Diamagnetism and the Landau bound combined

(a) A particle in the plane has H = Π² + V, where Π = p − A and ħ = 2m = 1. The field curl A is B = 4r² + 4, and V = r²/2. Enclose its lowest energy E₀ over all angular momenta.
(b) As in (a), with V = 3r².
(c) As in (a), with V = 4r².

Bounds are rounded outwards (lower ones down, upper ones up). Gaps and percentages come from the rounded numbers as printed.

(a) As [Π₁, Π₂] = iB, Π² − B is a square. By the diamagnetic inequality also Π² ≥ div W − W² for any radial field W, with div W = W′ + W/r. Mixing them in shares θ and 1 − θ gives H ≥ U = V + θB + (1 − θ)(div W − W²).

θ = 1 has U = 9r²/2 + 4, and so E₀ ≥ 4.

θ = 0 with W = 2r/3 has
  U = r²/2 + (4/3 − 4r²/9) = r²/18 + 4/3
  U − 4/3 = r²/18 ≥ 0
so E₀ ≥ 4/3 > 1.33.

θ = 9/10 with W = 19r/3 has
  U = r²/2 + (9/10)(4r² + 4) + (1/10)(38/3 − 361r²/9) = 4r²/45 + 73/15
  U − 73/15 = 4r²/45 ≥ 0
so E₀ ≥ 73/15 > 4.86.

Upper bound. Take A azimuthal, of size r³ + 2r. Radial states see the potential r⁶ + 4r⁴ + 9r²/2. The state ψ = e^(−ar²/2) has ⟨rⁿ⁺²⟩/⟨rⁿ⟩ = (n + 2)/(2a), and kinetic energy a. So ⟨H⟩ = a + 6/a³ + 8/a² + 9/(2a), which has a minimum near a = 3.31, and a = 7/2 gives E₀ ≤ 7/2 + 48/343 + 32/49 + 9/7 = 3827/686 < 5.58.

So 4.86 ≤ E₀ ≤ 5.58, a gap of 13% of ⟨Π²⟩ (5.37). Numerically (uncertified) E₀ ≈ 5.524. On the same scale the lower bounds 4.00, 1.33 and 4.86 miss it by 28%, 78% and 12%, and the upper by 1.0%.

(b) θ = 1 has U = 7r² + 4, and so E₀ ≥ 4.

θ = 0 with W = 5r/3 has
  U = 3r² + (10/3 − 25r²/9) = 2r²/9 + 10/3
  U − 10/3 = 2r²/9 ≥ 0
so E₀ ≥ 10/3 > 3.333.

θ = 3/4 with W = 19r/4 has
  U = 3r² + (3/4)(4r² + 4) + (1/4)(19/2 − 361r²/16) = 23r²/64 + 43/8
  U − 43/8 = 23r²/64 ≥ 0
so E₀ ≥ 43/8 = 5.375.

Upper bound. Take A azimuthal, of size r³ + 2r. Radial states see the potential r⁶ + 4r⁴ + 7r². The state ψ = e^(−ar²/2) has ⟨rⁿ⁺²⟩/⟨rⁿ⟩ = (n + 2)/(2a), and kinetic energy a. So ⟨H⟩ = a + 6/a³ + 8/a² + 7/a, which has a minimum near a = 3.59, and a = 7/2 gives E₀ ≤ 7/2 + 48/343 + 32/49 + 2 = 4317/686 < 6.294.

So 5.375 ≤ E₀ ≤ 6.294, a gap of 17% of ⟨Π²⟩ (5.41). Numerically (uncertified) E₀ ≈ 6.2631. On the same scale the lower bounds 4.000, 3.333 and 5.375 miss it by 42%, 54% and 16%, and the upper by 0.57%.

(c) θ = 1 has U = 8r² + 4, and so E₀ ≥ 4.

θ = 0 with W = 2r has
  U = 4r² + (4 − 4r²) = 4
so E₀ ≥ 4.

θ = 2/3 with W = 22r/5 has
  U = 4r² + (2/3)(4r² + 4) + (1/3)(44/5 − 484r²/25) = 16r²/75 + 28/5
  U − 28/5 = 16r²/75 ≥ 0
so E₀ ≥ 28/5 = 5.6.

Upper bound. Take A azimuthal, of size r³ + 2r. Radial states see the potential r⁶ + 4r⁴ + 8r². The state ψ = e^(−ar²/2) has ⟨rⁿ⁺²⟩/⟨rⁿ⟩ = (n + 2)/(2a), and kinetic energy a. So ⟨H⟩ = a + 6/a³ + 8/a² + 8/a, which has a minimum near a = 3.69, and a = 7/2 gives E₀ ≤ 7/2 + 48/343 + 32/49 + 16/7 = 4513/686 < 6.58.

So 5.60 ≤ E₀ ≤ 6.58, a gap of 18% of ⟨Π²⟩ (5.44). Numerically (uncertified) E₀ ≈ 6.542. On the same scale the lower bounds 4.00, 4.00 and 5.60 miss it by 47%, 47% and 17%, and the upper by 0.70%.